A quantum dot of 13 unit cubes in two layers

Layer 1:
· · A ·
· B C D
E F G ·

Layer 2:
· H I ·
J K L ·
· M · ·

Layers are stacked along z, with x to the right and y up the page. Bound the lowest eigenvalue λ of the continuum −∇² in the union of A to M, with ψ = 0 on its surface. How is the kinetic energy shared between the directions?

Bounds, including the ranges in percent, are rounded outwards (lower ones down, upper ones up). Gaps and those ranges come from the printed bounds.

Enlarging the dot lowers λ, so the enclosing 4×3×2 box gives λ ≥ π²(1/16 + 1/9 + 1/4) ≥ 4.180. The ball of the same volume 13, with a radius just under 1.4587, lies lower too (Faber–Krahn), so λ ≥ π²/1.4587² ≥ 4.638. Along a wall-to-wall chord of length ℓ, the kinetic energy is at least π²/ℓ² per unit probability. Summed over the axis-parallel chords through a point, 1/ℓ² is 1/9 + 1/9 + 1/4 = 17/36 in C and K; 1/9 + 1/4 + 1/4 = 11/18 in B, F and L; 1/4 + 1/4 + 1/4 = 3/4 in I; 1/9 + 1/9 + 1 = 11/9 in G; 1/9 + 1/4 + 1 = 49/36 in A, H and M; 1/9 + 1 + 1 = 19/9 in D, E and J. So λ ≥ 17π²/36 ≥ 4.660.

A plane section, which costs at least its own lowest level (certified separately), can replace two of the chords. Each cube then pays for its section and for the chord normal to it.

normal | sections and their lower bounds | a cheapest cube | λ ≥
x | ACGIL, BFHKM 4.69; D, E, J 19.73 | B: 4.69 + π²/9 | 5.78
y | BCDJKL 4.49; EFGM 8.10; AHI 9.58 | C: 4.49 + π²/9 | 5.58
z | ABCDEFG 4.16; HIJKLM 4.31 | A: 4.16 + π²/4 | 6.62

The inscribed 1×2×2 box ACIL gives λ ≤ 3π²/2 ≤ 14.81. A better trial state mixes the normalized ground states of four boxes, each extended by zero: u₁ on ACIL (1×2×2, level 14.81), u₂ on BCFG (2×2×1, level 14.81), u₃ on BCKL (2×1×2, level 14.81) and u₄ on BFKM (1×2×2, level 14.81). Where they overlap, (∫uᵢuⱼ, ∫∇uᵢ·∇uⱼ) is (0.114, 0.283) for u₁u₂; (0.360, 2.67) for u₁u₃, u₂u₃, u₂u₄ and u₃u₄. These are rounded to the safe side, and ψ = 7u₁ + 9u₂ + 10u₃ + 8u₄ has ∫ψ² ≥ 533.004 and ∫|∇ψ|² ≤ 6055.878, so λ ≤ 11.37.

Hersch's method gives each shared face its own number p, and adds p∫ψ² over that face to the energy on one side and −p∫ψ² on the other, which changes nothing in total. Each cube then separates into intervals with these Robin coefficients at their ends (∞ at walls), and λ is at least the lowest cube's level. The table gives each interval's two coefficients and its ground state, with rounded constants and coordinates measured within the cube, and adds up the exact levels, each rounded down.

cube | x ends: ground state | y | z | level ≥
A | (∞, ∞): sin(πx) | (−1.7, ∞): sinh(1.55(1−y)) | (∞, −0.9): sin(0.542z) | 9.86 − 2.42 + 0.29 = 7.73
B | (∞, −0.1): sin(1.50x) | (0.7, ∞): sin(1.92(1−y)) | (∞, −0.4): sin(1.26z) | 2.26 + 3.68 + 1.59 = 7.53
C | (0.1, 3.4): sin(1.29(1−x) + 0.36) | (1.7, 1.7): cos(1.62y − 0.81) | (∞, 0.5): sin(1.84z) | 1.65 + 2.62 + 3.37 = 7.64
D | (−3.4, ∞): sinh(3.39(1−x)) | (∞, ∞): sin(πy) | (∞, ∞): sin(πz) | −11.51 + 9.86 + 9.86 = 8.21
E | (∞, −3.4): sinh(3.39x) | (∞, ∞): sin(πy) | (∞, ∞): sin(πz) | −11.51 + 9.86 + 9.86 = 8.21
F | (3.4, 0.9): sin(1.63x + 0.45) | (∞, −0.7): sin(0.921y) | (∞, 1): sin(2.03z) | 2.65 + 0.84 + 4.11 = 7.60
G | (−0.9, ∞): sin(0.542(1−x)) | (∞, −1.7): sinh(1.55y) | (∞, ∞): sin(πz) | 0.29 − 2.42 + 9.86 = 7.73
H | (∞, −0.9): sin(0.542x) | (−1.7, ∞): sinh(1.55(1−y)) | (∞, ∞): sin(πz) | 0.29 − 2.42 + 9.86 = 7.73
I | (0.9, ∞): sin(1.99(1−x)) | (−1.1, ∞): sinh(0.553(1−y)) | (0.9, ∞): sin(1.99(1−z)) | 3.97 − 0.31 + 3.97 = 7.63
J | (∞, −3.4): sinh(3.39x) | (∞, ∞): sin(πy) | (∞, ∞): sin(πz) | −11.51 + 9.86 + 9.86 = 8.21
K | (3.4, 0.2): sin(1.34x + 0.38) | (1.6, 1.7): cos(1.60y − 0.79) | (0.4, ∞): sin(1.79(1−z)) | 1.80 + 2.56 + 3.20 = 7.56
L | (−0.2, ∞): sin(1.43(1−x)) | (∞, 1.1): sin(2.06y) | (−0.5, ∞): sin(1.17(1−z)) | 2.05 + 4.24 + 1.35 = 7.64
M | (∞, ∞): sin(πx) | (∞, −1.6): sinh(1.43y) | (−1, ∞): (1−z) | 9.86 − 2.04 = 7.82

Hence λ ≥ 7.53, set by B, which beats the planes' 6.62. Subdividing tightens this. Each row below uses the optimal p on its grid for the lower bound, and Rayleigh–Ritz with piecewise triquadratic functions for the upper one. Graded parts grow as 1:3:5 from both ends.

parts per side | numbers p | functions | lower | upper | gap/upper | time
1 | 17 | 35 | 7.64 | 9.30 | 18% | 10 ms
2 equal | 224 | 519 | 8.05 | 9.04 | 11% | 30 ms
4 equal | 2144 | 5327 | 8.44 | 8.94 | 5.6% | 0.3 s
4 graded | 2144 | 5327 | 8.56 | 8.90 | 3.8% | 0.4 s
6 graded | 7632 | 19415 | 8.70 | 8.88 | 2.0% | 3.2 s

Let T be the ground state's kinetic energy along one axis. Multiplying that term by t is the same as dividing lengths along the axis by √t, and the new level is at most 8.88 + (t − 1)T.

axis | t | lower | upper | hence
x | 0.64 | 7.51 | 7.80 | T ≤ 3.81
x | 1.44 | 9.65 | 10.03 | T ≥ 1.75
y | 0.64 | 7.54 | 7.82 | T ≤ 3.73
y | 1.44 | 9.62 | 10.01 | T ≥ 1.68
z | 0.64 | 7.29 | 7.60 | T ≤ 4.42
z | 1.44 | 9.95 | 10.31 | T ≥ 2.43

With 8.70 ≤ λ ≤ 8.88, T is 19% to 44% of λ along x (the best trial state has 31.4%), 18% to 43% of λ along y (the best trial state has 30.6%) and 27% to 51% of λ along z (the best trial state has 38.0%).